Weighted clusters for the spin-1 Heisenberg model on the diamond-decorated tungsten carbide net, J = (1, 0.4)

Spins 1 sit on the infinite tungsten carbide net with every bond replaced by a bonded pair of sites, each joined to both its ends. Its 3D cell has 14 sites (A1, A2, B1 to B12), and B6(−1,0,−1) is B6 shifted by (−1,0,−1) cells. Each cell's 30 bonds form two symmetry classes:
class 1, J₁ = 1: A1–B1, A1–B2, A1–B3, A1–B4, A1–B5, A1–B6(−1,0,−1), A1–B7, A1–B8(−1,0,−1), A1–B9, A1–B10, A1–B11, A1–B12, A2–B1(0,−1,0), A2–B2, A2–B3, A2–B4(1,0,0), A2–B5(0,−1,0), A2–B6, A2–B7(0,−1,1), A2–B8, A2–B9(0,−1,1), A2–B10(0,0,1), A2–B11(1,0,0), A2–B12(0,0,1) (making a connected net)
class 2, J₂ = 0.4: B1–B5, B2–B3, B4–B11, B6–B8, B7–B9, B10–B12 (making dimers)
H = Σ J Sᵢ·Sⱼ counts each bond once, with ħ = 1. Bound the ground-state energy per site, e.

Bounds are rounded outwards (lower ones down, upper ones up). Gaps and percentages come from the printed numbers.

Let c₁, c₂ be the means of ⟨S·S⟩ over each class. Then e = (12/7)c₁ + (6/35)c₂. Adding angular momenta shows 12c₁ ≥ −13 on a twelve-arm star and 2c₁ + c₂ ≥ −3 on a triangle (A1, B1, B5). Multiplying by 4/35 and 6/35 and summing gives e ≥ −2.0000.

Any state bounds e from above. These repeat a unit along the given cell vectors, perhaps with commuting or disjoint gates on top, so that interval arithmetic can evaluate them on the infinite lattice.
optimized unit | repeated by | e ≤
14 unentangled spins | (1,0,0) (0,1,0) (0,0,1) | −1.5428
14 spins with 30 commuting gates exp(−iθSᶻSᶻ), one a bond, in local axes | (1,0,0) (0,1,0) (0,0,1) | −1.6696
two 10-site and four 2-site clusters | (1,1,−1) (1,0,0) (0,1,1) | −1.5980
one 10-site and two 2-site clusters joined by two 3-site gates | (1,0,0) (0,1,0) (0,0,1) | −1.6202

For Anderson's cluster bound, spread one cell's total couplings, 24 for c₁ and 2.4 for c₂, over the matching terms in a cluster, to make an operator W. Averaged over its symmetry copies, ⟨W⟩ = 14e in the ground state, so e ≥ λ/14 for its lowest eigenvalue λ. The weights can be tuned, and other terms added with weights that cancel over equivalent places, since neither changes that average. These are six of 34 clusters tried with tuned weights, each the best trade-off of bound and simplicity in its size range, except V, picked as a weaker contrast:
I, A1 with three of its twelve neighbours: A1, B1, B5, B7
II, a triangle with two of its eleven neighbours: A1, B1, B5, B7, B9
III, a triangle with four of its eleven neighbours: A1, B1, B5, B2, B3, B4, B11
IV, a class-1 bond with six of its twelve neighbours: A1, B1, B7, B9, B2, B11, B3, B4
V, a class-2 bond with its two neighbours and four further sites: B1, B5, A1, A2(0,1,0), B7, B9, B7(0,0,1), B9(0,0,1)
VI, A1 with nine of its twelve neighbours: A1, B1, B5, B7, B2, B11, B3, B4, B10, B8(−1,0,−1)

The table has certified lower bounds on e, with the number of free weights in brackets. The gap is from a row's best bound to the best trial state's energy, relative to that energy's magnitude, 1.6696.
cluster | sites | bonds by class | equal weights | tuned weights | added pair terms | added four-site terms | gap | seconds
I | 4 | 3+1 | −2.1143 | −2.1143 (2) | −2.1143 (4) | none free | 27% | <0.1
II | 5 | 4+2 | −1.9715 | none free | none free | none free | 18% | <0.1
III | 7 | 6+3 | −1.8286 | none free | none free | none free | 9.5% | <0.1
IV | 8 | 7+3 | −1.7878 | −1.7878 (5) | −1.7878 (20) | −1.7878 (55) | 7.1% | 0.5
V | 8 | 8+3 | −1.9498 | −1.9477 (2) | −1.9477 (4) | −1.9476 (7) | 17% | 0.5
VI | 10 | 9+3 | −1.7334 | −1.7334 (2) | −1.7334 (8) | not run | 3.8% | 7
The 7 sites of III beat the 8 of V by 0.119.

Number the sites of VI from 1 to 10. Equal weights put 8/3 for c₁ on 1–2, 1–3, 1–4, 1–5, 1–6, 1–7, 1–8, 1–9, 1–10; 0.8 for c₂ on 2–3, 5–7, 6–8. For total Sᶻ = 6, 7, 8, 9, 10, W's lowest levels are −24.2667, −24.2667, −24.2667, −0.2667, 26.4000, and no other sector goes below the least of them. Interval Cholesky factorization proves W ≥ −24.2667, so e ≥ −1.7334.

So −1.7334 ≤ e ≤ −1.6696, which is 0.1268 to 0.1906 below the unentangled state's −1.5428.
uncertified mean | optimum of cluster VI | best trial state | difference × coefficient in e
c₁ | −1.1111 | −1.0740 | 0.0636
c₂ | 1.0000 | 1.0000 | 0.0000
The last column adds up to 0.0636, which differs from cluster VI's gap of 0.0638 owing to rounding.

Retuning cluster IV, without added terms, at other values of J₂ gives these bounds, beside its uncertified means:
J₂ | e ≥ | c₁ | c₂
−0.2 | −2.0449 | −1.14 | 1.00
0 | −1.9592 | −1.14 | 1.00
0.2 | −1.8735 | −1.14 | 1.00
0.6 | −1.7021 | −1.14 | 1.00
0.8 | −1.6164 | −1.14 | 1.00
1.2 | −1.6572 | −0.67 | −1.00
Used as a trial state at another J₂, the original ground state has energy e + ((3/7)c₂)(J₂ − 0.4), which can't be below that row's bound. Since e ≤ −1.6696, J₂ = 0.8 gives c₂ ≥ (−1.6164 + 1.6696)/(6/35) ≥ 0.310.